Ground-state bootstrap of a loop of three Josephson junctions

Superconducting islands 1 and 2 and the ground, 0, are joined by the junctions 1–0, 1–2 and 2–0 (area 0.75). A junction of the default area, 1, has capacitance C and Josephson energy 6, in units of e²/2C. A further capacitance 2C joins each of 1–0 and 2–0. H = 4nᵀc⁻¹n + V, where c is the capacitance matrix in units of C, nⱼ = −i ∂/∂φⱼ counts Cooper pairs, with no cut-off, and
  V = −6 cos φ₁ − 4.5 cos φ₂ − 6 cos(φ₁ − φ₂).
Bound the ground energy E₀ on both sides.

Bounds, including derived ones, are rounded outwards (lower ones down, upper ones up). Gaps and growth factors come from the printed numbers.

Here c = [4, −1; −1, 3.75], so the charging energy is (15n₁² + 8n₁n₂ + 16n₂²)/14. The ground state is invariant under (φ₁, φ₂) → (−φ₁, −φ₂). For an angle θ, write i[H, θ] = 2κm with [θ, m] = i, and V′ = i[m, V]. The stationarity of m sin tθ is the recursion 2κt⟨m cos tθ m⟩ = ⟨V′ sin tθ⟩ − ½κt³⟨cos tθ⟩. For instance, at t = 1:
  θ = φ₁: κ = 15/14, m = (15n₁ + 4n₂)/15, V′ = 6 sin φ₁ + 1.2 sin φ₂ + 4.4 sin(φ₁ − φ₂)
    ⟨m cos θ m⟩ = (420 − 75⟨cos φ₁⟩ + 308⟨cos φ₂⟩ − 420⟨cos 2φ₁⟩ − 84⟨cos(φ₁ + φ₂)⟩ + 84⟨cos(φ₁ − φ₂)⟩ − 308⟨cos(2φ₁ − φ₂)⟩)/300
  θ = φ₁ − φ₂: κ = 23/14, m = (11n₁ − 12n₂)/23, V′ = (66 sin φ₁ − 54 sin φ₂ + 138 sin(φ₁ − φ₂))/23
    ⟨m cos θ m⟩ = (1932 + 756⟨cos φ₁⟩ + 924⟨cos φ₂⟩ − 529⟨cos(φ₁ − φ₂)⟩ − 924⟨cos(2φ₁ − φ₂)⟩ − 756⟨cos(φ₁ − 2φ₂)⟩ − 1932⟨cos(2φ₁ − 2φ₂)⟩)/2116
  θ = φ₂: κ = 8/7, m = 0.25n₁ + n₂, V′ = 1.5 sin φ₁ + 4.5 sin φ₂ − 4.5 sin(φ₁ − φ₂)
    ⟨m cos θ m⟩ = (63 + 63⟨cos φ₁⟩ − 16⟨cos φ₂⟩ − 21⟨cos(φ₁ + φ₂)⟩ + 21⟨cos(φ₁ − φ₂)⟩ − 63⟨cos 2φ₂⟩ − 63⟨cos(φ₁ − 2φ₂)⟩)/64

For a real periodic F, H is the local energy ε = (H exp F)/exp F plus a positive form in the operators ∂ⱼ − ∂ⱼF. Take
  F = 1.4 cos φ₁ + 1.2 cos φ₂ + 0.9 cos(φ₁ − φ₂)
  ∂₁F = −1.4 sin φ₁ − 0.9 sin(φ₁ − φ₂)
  ∂₂F = −1.2 sin φ₂ + 0.9 sin(φ₁ − φ₂)
  ε = (−7107 − 15192 cos φ₁ − 11532 cos φ₂ + 2940 cos 2φ₁ + 1344 cos(φ₁ + φ₂) − 14004 cos(φ₁ − φ₂) + 2304 cos 2φ₂ + 2772 cos(2φ₁ − φ₂) + 2592 cos(φ₁ − 2φ₂) + 1863 cos(2φ₁ − 2φ₂))/2800
A sum of squares proves ε ≥ −12.37, so E₀ ≥ −12.37. With more harmonics,
  F = 1.64 cos φ₁ + 1.32 cos φ₂ − 0.02 cos 2φ₁ + 1.44 cos(φ₁ − φ₂) − 0.14 cos(2φ₁ − φ₂) − 0.14 cos(φ₁ − 2φ₂)
  ε = (−295875 − 371856 cos φ₁ − 304736 cos φ₂ + 102252 cos 2φ₁ + 42348 cos(φ₁ + φ₂) − 241976 cos(φ₁ − φ₂) + 77732 cos 2φ₂ − 4920 cos 3φ₁ − 1056 cos(2φ₁ + φ₂) + 88944 cos(2φ₁ − φ₂) − 196 cos(φ₁ + 2φ₂) + 69948 cos(φ₁ − 2φ₂) + 60 cos 4φ₁ − 33016 cos(3φ₁ − φ₂) + 103804 cos(2φ₁ − 2φ₂) − 25872 cos(φ₁ − 3φ₂) + 728 cos(4φ₁ − φ₂) − 34076 cos(3φ₁ − 2φ₂) − 35280 cos(2φ₁ − 3φ₂) + 2940 cos(4φ₁ − 2φ₂) + 4116 cos(3φ₁ − 3φ₂) + 3087 cos(2φ₁ − 4φ₂))/70000
Now ε ≥ −12.21, so E₀ ≥ −12.21.

At level L, an operator O combines products of up to L of V's exponentials, and of up to L − 1 with one nⱼ. Every state has ⟨O†O⟩ ≥ 0, and the ground state is stationary and has ⟨O†[H, O]⟩ ≥ 0 too. The least and greatest ⟨H⟩ that they allow bound E₀, by exactly checked semidefinite duals. The gap is from the lower bound to the best trial energy, relative to the zero-point energy, E₀ − min V ≈ 4.40.

L | operators | lower, from ⟨O†O⟩ alone | lower | upper | gap | seconds
1 | 9 | −12.36 | −12.33 | none | 0.053 | 0.07
2 | 33 | −12.1047 | −12.0994 | −11.53 | 2.5×10⁻⁴ | 0.4
3 | 75 | −12.09875 | −12.098327 | −12.0907 | 4.8×10⁻⁶ | 5

Trial states give E₀ ≤ −11.73 (a product state) and E₀ ≤ −12.098306 (all |nⱼ| ≤ 15). With constraints left out at level 2:

restriction | lower | distance from the best trial energy grows by
only multiples of one term's angle | −12.1000 | ×1.5
⟨O†[H, O]⟩ ≥ 0 only at level 1, stationarity kept | −12.1044 | ×5.6
no product of two exponentials | −12.1064 | ×7.4
no new operator uses φ₁ | −12.1015 | ×2.9
no new operator uses φ₂ | −12.1010 | ×2.5

The constraints bound other means too. The last two columns are uncertified.

mean of | certified at level 2, with ⟨H⟩ ≤ the trial energy | an optimum of ⟨O†O⟩ ≥ 0 at level 1 | product state
cos φ₁ | [0.87580, 0.87606] | 0.88 | 0.89
cos(φ₁ − φ₂) | [0.84558, 0.84590] | 0.85 | 0.78
cos φ₂ | [0.86289, 0.86321] | 0.86 | 0.88
n₁² | [1.1233, 1.1251] | 1.00 | 1.08
n₁n₂ | [−0.4285, −0.4272] | −0.38 | 0 within 10⁻⁴
n₂² | [1.0099, 1.0120] | 0.89 | 0.97

O = −sin φ₁ − sin φ₂ + 0.1 sin(φ₁ − φ₂) has zero mean, ⟨O[H, O]⟩ ≤ 2.198 and ⟨O²⟩ ≥ 0.602, so E₁ − E₀ ≤ 3.652 (diagonalization gives 3.545). With a flux phase of π/2 on junction 1–2 instead, level 2 and a trial state put E₀ in [−10.24976, −10.24882], higher by at least 1.84. With a flux phase of π on junction 1–2 instead, level 2 and a trial state put E₀ in [−5.689, −5.677], higher by at least 6.40. The harmonic approximation min V + ½Σω, with min V ≈ −16.5 and ω ≈ 3.81, 5.32, gives −11.935, which is provably too high.